Ground state of 26 particles with the Riesz repulsion 1/r² on an open cylinder

26 identical classical particles lie on the cylinder ρ = 1, 0 ≤ z ≤ 8 (ρ is the distance from the z axis). Each of the 325 pairs adds v = 1/r², with r the straight-line distance. Enclose the lowest energy E₀ over all configurations.

Bounds are rounded outwards (lower ones down, upper ones up). Gaps come from the printed bounds.

The tangent in r² at r = 5.95 gives v ≥ 0.056493 − 0.00079788r² (rounded outwards). All points lie in a ball of squared radius 17, so Σ_pairs r² ≤ 11492, and E₀ ≥ 9.1. A regular 26-gon at ρ = 1 has the distances 0.241, 0.479, 0.709, 0.929, 1.136, 1.326, 1.497, 1.646, 1.771, 1.87, 1.942, 1.985, 2. Unrounded, they give v = 17.2, 4.37, 1.99, 1.16, 0.775, 0.569, 0.446, 0.369, 0.319, 0.286, 0.265, 0.254, 0.250, so E₀ ≤ 732.

The best of 600 numerical descents (point group C2), with its particles grouped by place on the meridian, and with distances and energies from the unrounded positions:
particles | ρ | z | azimuths φ (°) | nearest r | Σv within
5 | 1 | 0 | 0 70 145 217 288 | 1.15 to 1.18 | 5.003
3 | 1 | 1.37 to 1.5 | 110 209 308 | 1.4 to 1.5 | 1.113
1 | 1 | 2.019 | 33 | 1.402 | 0
2 | 1 | 2.81 to 2.93 | 147 250 | 1.47 to 1.51 | 0.406
1 | 1 | 3.337 | 340 | 1.472 | 0
1 | 1 | 3.717 | 73 | 1.5 | 0
1 | 1 | 4.283 | 189 | 1.5 | 0
1 | 1 | 4.663 | 282 | 1.472 | 0
2 | 1 | 5.07 to 5.19 | 12 115 | 1.47 to 1.51 | 0.406
1 | 1 | 5.981 | 230 | 1.402 | 0
3 | 1 | 6.5 to 6.63 | 53 153 314 | 1.4 to 1.5 | 1.113
5 | 1 | 8 | 46 118 192 263 335 | 1.15 to 1.18 | 5.003
Pairs between rows add 37.858. The total, verified and rounded up, gives E₀ ≤ 50.91.

Let K(x, x′) = Σ_m K_m(s, s′) cos m(φ − φ′), s being the place on the meridian. If each K_m is a positive semidefinite form in a few functions of s, then Σ_ij K, with i = j included, is a sum of squares. Subtracting it and sharing the one-body terms among the pairs gives E₀ ≥ 325 min [v − 2K(x, x′) + W(x) + W(x′)] with W = −K(x, x)/25. With functions adapted to the trial configuration above, a semidefinite program picks K at sampled positions, and the minimum is then bounded rigorously on small cells that cover all positions. Its dual, the relaxed optimum, is a pair distribution that no configuration need have. The table gives its (uncertified) particle count and mean z in zones cut midway between the rows above, omitting zones with under 0.01 and merging neighbours whose means nearly coincide. Gaps are relative to 26a|v′(a)| = 26.5, with a = 1.40 the median nearest distance.
functions for m = 0, 1, … | relaxed optimum | lower bound | gap | seconds
7 4 | 7.03 at 0.01, 0.06 at 1.55, 3.88 at 2.18, 0.35 at 2.52, 0.03 at 3.42, 3.32 at 4.01, 0.04 at 4.56, 0.27 at 5.4, 3.96 at 5.83, 0.04 at 6.48, 7.02 at 8 | 40.1 | 41% | 6.7
8 7 4 | 6.29 at ≈0, 0.99 at 1.47, 3.09 at 2.11, 1.29 at 3.21, 1.37 at 3.76, 1.27 at 4.24, 0.73 at 4.63, 0.62 at 4.94, 3.09 at 5.89, 0.97 at 6.54, 6.29 at 8 | 46.10 | 18% | 7.1
11 10 8 6 | 5.34 at ≈0, 2.54 at 1.44, 1.39 at 2.1, 1.61 at 2.82, 0.96 at 3.25, 1.27 at 3.87, 1.06 at 4.16, 0.9 at 4.74, 1.63 at 5.17, 1.41 at 5.89, 2.56 at 6.56, 5.33 at 8 | 49.92 | 3.7% | 11
13 12 12 12 10 6 | 4.93 at ≈0, 3.43 at 1.46, 0.13 at 1.93, 2.86 at 2.77, 0.33 at 3.33, 2.68 at 4.01, 0.27 at 4.68, 2.88 at 5.23, 0.14 at 6.1, 3.42 at 6.54, 4.93 at 8 | 50.71 | 0.75% | 30
13 12 12 12 12 9 4 | 4.94 at ≈0, 3.44 at 1.47, 0.21 at 2.07, 2.64 at 2.78, 0.54 at 3.3, 2.49 at 4, 0.49 at 4.7, 2.67 at 5.22, 0.23 at 5.98, 3.41 at 6.54, 4.94 at 8 | 50.72 | 0.72% | 26

A harmonic costs nothing on a thin ring where its own sum vanishes. On the trial's first row of 5, the unrounded angles give Σ_ij cos m(φ − φ′) = 0.001, 0.004, 0.01, 0.02, 24.88, 0.05 for m = 1 to 6. Of the best kernel's gap of 0.19 (with shares from unrounded values), 20% is the trial's Σ_ij K, led by m = 1 (7%), m = 2 (5%) and m = 4 (4%). Passing from sampled positions to whole cells loses 35%, and the rest is pairs above the minimum.

The number n of particles with 2.5 < z < 5.5 is 8 in the trial and 8.79 in the best kernel's relaxed optimum. Adding up the table's zones by their means would give 8.83, but the cut runs through a zone. Once n is fixed, pairs with two, one or no particles there can have separate minima. For n = 8 a new kernel gives 28 × 0.15595 + 144 × 0.156 + 153 × 0.1561 ≥ 50.71. One more kernel is made for n = 0 to 7 together and one for n = 9 to 26 together (57 s in all), and each n takes the best bound from any kernel, the earlier ones included:
n | E, at least
0 | 50.77
1 to 2 | 50.76
3 | 50.75
4 | 50.74
5 | 50.73
6 to 26 | 50.72
No value of n is ruled out. In all, 50.72 ≤ E₀ ≤ 50.91, a gap of 0.72% against the tangent's 158%.